Blume–Emery–Griffiths model on the diamond lattice, with J₁, J₂, J₃, K₁, h and D

The infinite diamond lattice has sites (0,0,0), (1,1,1), repeated with periods (2,2,0), (2,0,2) and (0,2,2), with metric R² = x² + y² + z². Each site has a spin S = 0 or ±1, and H = Σ J SᵢSⱼ + Σ K Sᵢ²Sⱼ² + Σ D Sᵢ² − Σ h Sᵢ, counting each pair once, with couplings labelled by symmetry class.

class | R² | example | pairs per site
1 | 3 | (0,0,0) to (1,1,1) | 2
2 | 8 | (0,0,0) to (2,2,0) | 6
3 | 11 | (0,0,0) to (−3,1,1) | 6

Bound the ground-state energy per site, E₀, for (J₁, J₂, J₃, K₁, h, D) = (3, 3, −2, −3, 31, −3), (5, 1, 1, −3, 22, 2), (6, 1, 1, 1, 23, 7) and (10, 1, −1, 10, 15, −4).

With spatial averages M = ⟨S⟩, Q = ⟨S²⟩, C = ⟨SᵢSⱼ⟩ and X = ⟨Sᵢ²Sⱼ²⟩, the energy per site is E = 2J₁C₁ + 6J₂C₂ + 6J₃C₃ + 2K₁X₁ − hM + DQ. An inequality that holds in every state of a small cluster can be averaged over all the cluster's symmetry images. That makes it a linear constraint on these moments in any configuration, periodic or not. Below, a, b, c, … are the values on a cluster's sites, in order, and brackets give the classes of their pairs. Each step adds a constraint that the last optimum violates, and minimizes E again. The steps were picked from a wider search, with the final certificate known.

For (3, 3, −2, −3, 31, −3), E = −31M − 3Q + 6C₁ + 18C₂ − 12C₃ − 6X₁. Term by term, E ≥ −76 at the moments (M, Q, C₁, C₂, C₃, X₁) = (1, 1, −1, −1, 1, 1).
On the pair a (0,0,0), b (2,2,0) [in class 2], the integer N = a+b has ⟨N⟩ = 2M and ⟨N²⟩ = 2Q + 2C₂, so (N−1)(N−2) ≥ 0 gives L₁ = 1 − 3M + Q + C₂ ≥ 0. It was −2 at the last optimum; now linear programming gives E ≥ −166/3 at (1/3, 1, −1, −1, 1, 1).
On the sites of L₁, (a+b)(a+b−1) ≥ 0 gives L₂ = −M + Q + C₂ ≥ 0. It was −1/3; now E ≥ −103/2 at (1/2, 1, −1, −1/2, 1, 1).
On (0,0,0), (1,1,1) [in class 1], (a+b)(a+b−1) ≥ 0 gives L₃ = −M + Q + C₁ ≥ 0. It was −1/2; now E ≥ −97/2 at (1/2, 1, −1/2, −1/2, 1, 1).
On the sites of L₁, −a − b + ab ≥ −1 in all 3² states, so L₄ = 1 − 2M + C₂ ≥ 0. It was −1/2; now E ≥ −45 at (0, 1, −1, −1, 1, 1).
On the triangle a (0,0,0), b (2,2,0), c (3,−1,1) [ab in class 2; ac, bc in 3], (a+b−c)(a+b−c−1) ≥ 0 gives L₅ = −M + 3Q + 2C₂ − 4C₃ ≥ 0. It was −3; now E ≥ −36 at (0, 1, −1, −1, 1/4, 1).
On (0,0,0), (2,2,0), (1,1,1) [ac, bc in 1; ab in 2], (a+b+c)(a+b+c−1) ≥ 0 gives L₆ = −3M + 3Q + 4C₁ + 2C₂ ≥ 0. It was −3; now E ≥ −174/5 at (3/5, 1, −2/5, 1/5, 7/10, 1).
On the sites of L₃, −a − b + a² + b² + ab − a²b² ≥ 0 in all 3² states, so L₇ = −2M + 2Q + C₁ − X₁ ≥ 0. It was −3/5; now E ≥ −100/3 at (1/3, 1, −1/3, −1/3, 1/2, 1).
On the tetrahedron a (3,1,−1), b (2,−2,0), c (0,0,0), d (2,0,2), add these lines, whose means follow the arrows:
  a − (b + c + d) → −2M
  bc + bd + cd → 3C₂
  −(ab + ac + ad) → −3C₃
Over 3⁴ states the least sum is −2, so L₈ = 2 − 2M + 3C₂ − 3C₃ ≥ 0. It was −7/6; now E ≥ −86/3 at (1/3, 1, −1/3, −1/3, 1/9, 1).
On the centred tetrahedron a (0,0,0), b (2,2,0), c (1,1,1), d (2,0,2), e (0,2,2) [ac, bc, cd, ce in 1; ab, ad, ae, bd, be, de in 2], N = a+b+c+d+e has ⟨N⟩ = 5M and ⟨N²⟩ = 5Q + 8C₁ + 12C₂, so (N−2)(N−3) ≥ 0 gives L₉ = 6 − 25M + 5Q + 8C₁ + 12C₂ ≥ 0. It was −4; now E ≥ −142/5 at (3/5, 1, 1/5, 1/5, 7/15, 1).
The certificate is E + 142/5 = (26/5)L₄ + (82/15)L₇ + 4L₈ + (1/15)L₉ + (214/15)(1 − Q) + (8/15)(1 − X₁), in which no term is negative. From above, a search of periodic cells suggests S = −1 where 2x + z ≡ 0 mod 5; otherwise S = +1 (10-site cell). Per cell SᵢSⱼ sums to 4 over 20, 12 over 60 and 28 over 60 pairs, which matches the optimum, so E₀ = −142/5.
Relative to the ordering energy (a uniformly random configuration’s energy minus this one’s), −14/3 + 142/5 = 356/15, the gap went 201%, 113%, 97%, 85%, 70%, 32%, 27%, 21%, 1.1%, 0, and dropping one constraint reopens it to 4.9% (L₄), 17% (L₇), 12% (L₈) or 1.1% (L₉). The simpler choice of S = +1 everywhere has moments (1, 1, 1, 1, 1, 1), so the certificate's nonzero term is L₉ = 6, and it lies (1/15)·6 = 2/5 above the lower bound.

For (5, 1, 1, −3, 22, 2), E = −22M + 2Q + 10C₁ + 6C₂ + 6C₃ − 6X₁. With L₁ to L₉, E ≥ −272/13 at (3/13, 1, −7/13, −1/13, −1, 1).
On (0,0,0), (−3,1,1) [in class 3], (a+b)(a+b−1) ≥ 0 gives L₁₀ = −M + Q + C₃ ≥ 0. It was −3/13; now E ≥ −254/13 at (3/13, 1, −7/13, −1/13, −10/13, 1).
On the tetrahedron a (−1,1,−1), b (0,0,0), c (2,2,0), d (1,1,1), add:
  −(a + b + c + d) → −4M
  a² + b² + c² + d² → 4Q
  ab + bd + cd → 3C₁
  ad + bc → 2C₂
  ac → C₃
  −(a²b² + c²d²) → −2X₁
Over 3⁴ states the least sum is 0, so L₁₁ = −4M + 4Q + 3C₁ + 2C₂ + C₃ − 2X₁ ≥ 0. It was −19/13; now E ≥ −496/29 at (15/29, 1, −14/29, 14/29, −14/29, 14/29).
On the sites of L₁₀, −a − b + ab ≥ −1 in all 3² states, so L₁₂ = 1 − 2M + C₃ ≥ 0. It was −15/29; now E ≥ −107/7 at (3/7, 1, −4/7, 5/14, −1/7, 4/7).
On the sites of L₃, −a² − b² + a²b² ≥ −1 in all 3² states, so L₁₃ = 1 − 2Q + X₁ ≥ 0. It was −3/7; now E ≥ −164/11 at (5/11, 1, −1/11, 1/11, −1/11, 1).
On a (0,0,0), b (−2,2,0), c (−1,−1,1), d (1,1,1), e (−2,0,2), f (0,2,2), add:
  −3(a + b + e + f) − 5(c + d) → −22M
  3(c² + d²) + 2(a² + e² + f²) → 12Q
  2(ac + ad + ce + df) → 8C₁
  3cd + ab + ae + af + be + bf + ef → 9C₂
  2(bc + bd + cf + de) → 8C₃
  −(a²c² + a²d²) − 2(c²e² + d²f²) → −6X₁
Over 3⁶ states the least sum is −3, so L₁₄ = 3 − 22M + 12Q + 8C₁ + 9C₂ + 8C₃ − 6X₁ ≥ 0. It was −18/11; now E ≥ −29/2 at (1/4, 1, −1/2, 1/2, −1/2, 1).
The certificate is E + 29/2 = (19/8)L₇ + (15/8)L₁₁ + (17/8)L₁₂ + (13/8)L₁₃ + (1/4)L₁₄ + 10(1 − Q). Take S = −1 at (1,1,1), (3,3,1), (3,1,3); otherwise S = +1, with periods (4,0,0), (0,4,0), (0,0,4) (8-site cell). Per cell SᵢSⱼ sums to −8 over 16, 24 over 48 and −24 over 48 pairs, which matches the optimum, so E₀ = −29/2.
Relative to the ordering energy, −4/3 + 29/2 = 79/6, the gap went 49%, 38%, 20%, 6.0%, 3.1%, 0, and dropping one constraint reopens it to 11% (L₇), 6.3% (L₁₁), 2.8% (L₁₂), 4.5% (L₁₃) or 3.1% (L₁₄). As C₃ = −1/2 − (11/8)L₇ + (9/8)L₁₁ + (15/8)L₁₂ − (5/8)L₁₃ − (1/4)L₁₄, any configuration within ε of E₀ has −1/2 − ε ≤ C₃ ≤ −1/2 + (15/17)ε.

For (6, 1, 1, 1, 23, 7), E = −23M + 7Q + 12C₁ + 6C₂ + 6C₃ + 2X₁. With L₁ to L₁₄, E ≥ −176/27 at (19/54, 1/2, −4/27, 10/81, −4/27, 0).
On the tetrahedron a (3,1,−1), b (2,−2,0), c (0,0,0), d (1,1,1) [cd in 1; ad, bc in 2; ab, ac, bd in 3], N = a+b+c+d has ⟨N⟩ = 4M and ⟨N²⟩ = 4Q + 2C₁ + 4C₂ + 6C₃, so (N−1)(N−2) ≥ 0 gives L₁₅ = 1 − 6M + 2Q + C₁ + 2C₂ + 3C₃ ≥ 0. It was −37/81; now E ≥ −468/79 at (27/79, 49/79, −22/79, 11/79, −5/79, 19/79).
On a cluster of 5 sites, optimized weights (not listed), checked on all 3⁵ states, give L₁₆ = 12 − 45M + 11Q + 36C₁ + 12C₂ + 4X₁ ≥ 0. It was −312/79; now E ≥ −16/3 at (1/6, 1/2, −1/3, 1/6, −1/3, 0).
On the sites of L₃, ab + a²b² ≥ 0 in all 3² states, so L₁₇ = C₁ + X₁ ≥ 0. It was −1/3; now E ≥ −21/4 at (3/8, 5/8, −1/4, 1/2, −1/4, 1/4).
The certificate is E + 21/4 = (5/4)L₃ + (3/2)L₁₀ + (3/4)L₁₃ + (3/2)L₁₅ + (1/4)L₁₆ + (1/4)L₁₇. Take S = −1 at (1,1,1); S = 0 at (3,3,1), (3,1,3), (1,3,3); otherwise S = +1, with periods (4,0,0), (0,4,0), (0,0,4) (8-site cell). Per cell SᵢSⱼ sums to −4 over 16, 24 over 48 and −12 over 48 pairs, which matches the optimum, so E₀ = −21/4.
Relative to the ordering energy, 50/9 + 21/4 = 389/36, the gap went 12%, 6.2%, 0.77%, 0, and dropping one constraint reopens it to 0.30% (L₁₀), 6.0% (L₁₅), 6.1% (L₁₆) or 0.77% (L₁₇). Dropping just L₃ or L₁₃ costs nothing. The simpler choice of S = +1 where x ≡ 0 mod 2; otherwise S = 0 (2-site cell) has moments (1/2, 1/2, 0, 1/2, 0, 0), so the certificate's nonzero term is L₁₆ = 1, and it lies (1/4)·1 = 1/4 above the lower bound.

For (10, 1, −1, 10, 15, −4), E = −15M − 4Q + 20C₁ + 6C₂ − 6C₃ + 20X₁. With L₁ to L₁₇, E ≥ −39/4 at (1/2, 1/2, 0, 5/12, 11/24, 0).
On the octahedron a (1,−1,−1), b (2,−2,0), c (0,0,0), d (3,−1,1), e (1,1,1), f (2,0,2), add:
  −4(a + b + c + d + e + f) → −24M
  −2(a² + b² + c² + d² + e² + f²) → −12Q
  3(ab + ac + bd + ce + df + ef) → 18C₁
  2(ad + ae + bc + bf + cf + de) → 12C₂
  3(a²b² + a²c² + b²d² + c²e² + d²f² + e²f²) → 18X₁
Over 3⁶ states the least sum is −12, so L₁₈ = 2 − 4M − 2Q + 3C₁ + 2C₂ + 3X₁ ≥ 0. It was −1/6; now E ≥ −19/2 at (1/2, 1/2, 0, 1/2, 1/2, 0).
On a (1,−1,−1), b (0,0,0), c (2,2,0), d (3,−1,1), e (1,1,1), f (2,0,2), g (0,2,2), add:
  −4(b + c + f) − 6e − 10g → −28M
  2(c² + g²) − 2(b² + f²) − 6e² → −6Q
  6eg + 4(be + ce + ef) + ab + df → 20C₁
  4(bg + cg + fg) + bc + cf → 14C₂
  −2(af + bd) − 3(ac + cd) → −10C₃
  6e²g² + 4(a²b² + b²e² + c²e² + d²f² + e²f²) → 26X₁
Over 3⁷ states the least sum is −12, so L₁₉ = 6 − 14M − 3Q + 10C₁ + 7C₂ − 5C₃ + 13X₁ ≥ 0. It was −3/2; now E ≥ −71/8 at (3/8, 5/8, −1/4, 1/2, 5/8, 1/4).
On a cluster of 7 sites, optimized weights (not listed), checked on all 3⁷ states, give L₂₀ = 12 − 21M − 3Q + 32C₁ + 4C₂ − 20C₃ + 28X₁ ≥ 0. It was −37/4; now E ≥ −51/7 at (3/7, 3/7, 0, 2/7, 1/7, 0).
The certificate is E + 51/7 = (43/140)L₃ + (769/140)L₁₇ + (9/7)L₁₈ + (13/35)L₁₉ + (29/140)L₂₀ + (3/140)X₁. Take S = +1 at (3,−1,−3), (1,1,−3), (−1,3,−3), (3,3,−3), (0,−2,−2), (−2,0,−2), (3,1,−1), (1,3,−1), (−1,5,−1), (0,−4,0), (2,−2,0), (−4,0,0), (0,0,0), (−2,2,0), (4,4,0), (0,−2,2), (−2,0,2), (2,0,2), (0,2,2), (4,2,2), (2,4,2), (−3,3,3), (−1,5,3), (1,7,3), (0,0,4), (2,2,4), (4,4,4), (1,−3,5), (3,−1,5), (−3,1,5), (5,1,5), (−1,3,5), (1,5,5), (1,−1,7), (−1,1,7), (2,2,8); otherwise S = 0, with periods (6,6,0), (6,−6,0), (6,0,10) (90-site cell). Per cell SᵢSⱼ sums to 0 over 180, 128 over 540 and 76 over 540 pairs, and the moments are (2/5, 2/5, 0, 32/135, 19/135, 0), so −51/7 ≤ E₀ ≤ −316/45. The gap, (9/7)·(2/27) + (13/35)·(7/45) + (29/140)·(8/15) = 83/315, comes from L₁₈ = 2/27, L₁₉ = 7/45 and L₂₀ = 8/15. The search did not close it.
Relative to the ordering energy, 56/9 + 316/45 = 596/45, the gap went 21%, 19%, 14%, 2.0%, and dropping one constraint widens it to 16% (L₁₇), 4.8% (L₁₈), 3.4% (L₁₉) or 14% (L₂₀). Dropping just L₃ costs nothing. The simpler choice of S = +1 at (−2,0,−2), (3,1,−1), (−2,−2,0), (0,0,0), (−2,2,0), (3,−1,1), (−2,0,2), (0,2,2), (4,2,2), (1,−1,3), (4,0,4), (1,1,5); otherwise S = 0, with periods (0,4,4), (0,4,−4), (8,0,0) (32-site cell) has moments (3/8, 3/8, 0, 3/16, 7/48, 0), so the certificate's nonzero terms are L₁₈ = 1/8, L₁₉ = 5/24 and L₂₀ = 5/6, and it lies (9/7)·(1/8) + (13/35)·(5/24) + (29/140)·(5/6) = 23/56 above the lower bound.

The searches whose results were kept took 5 s.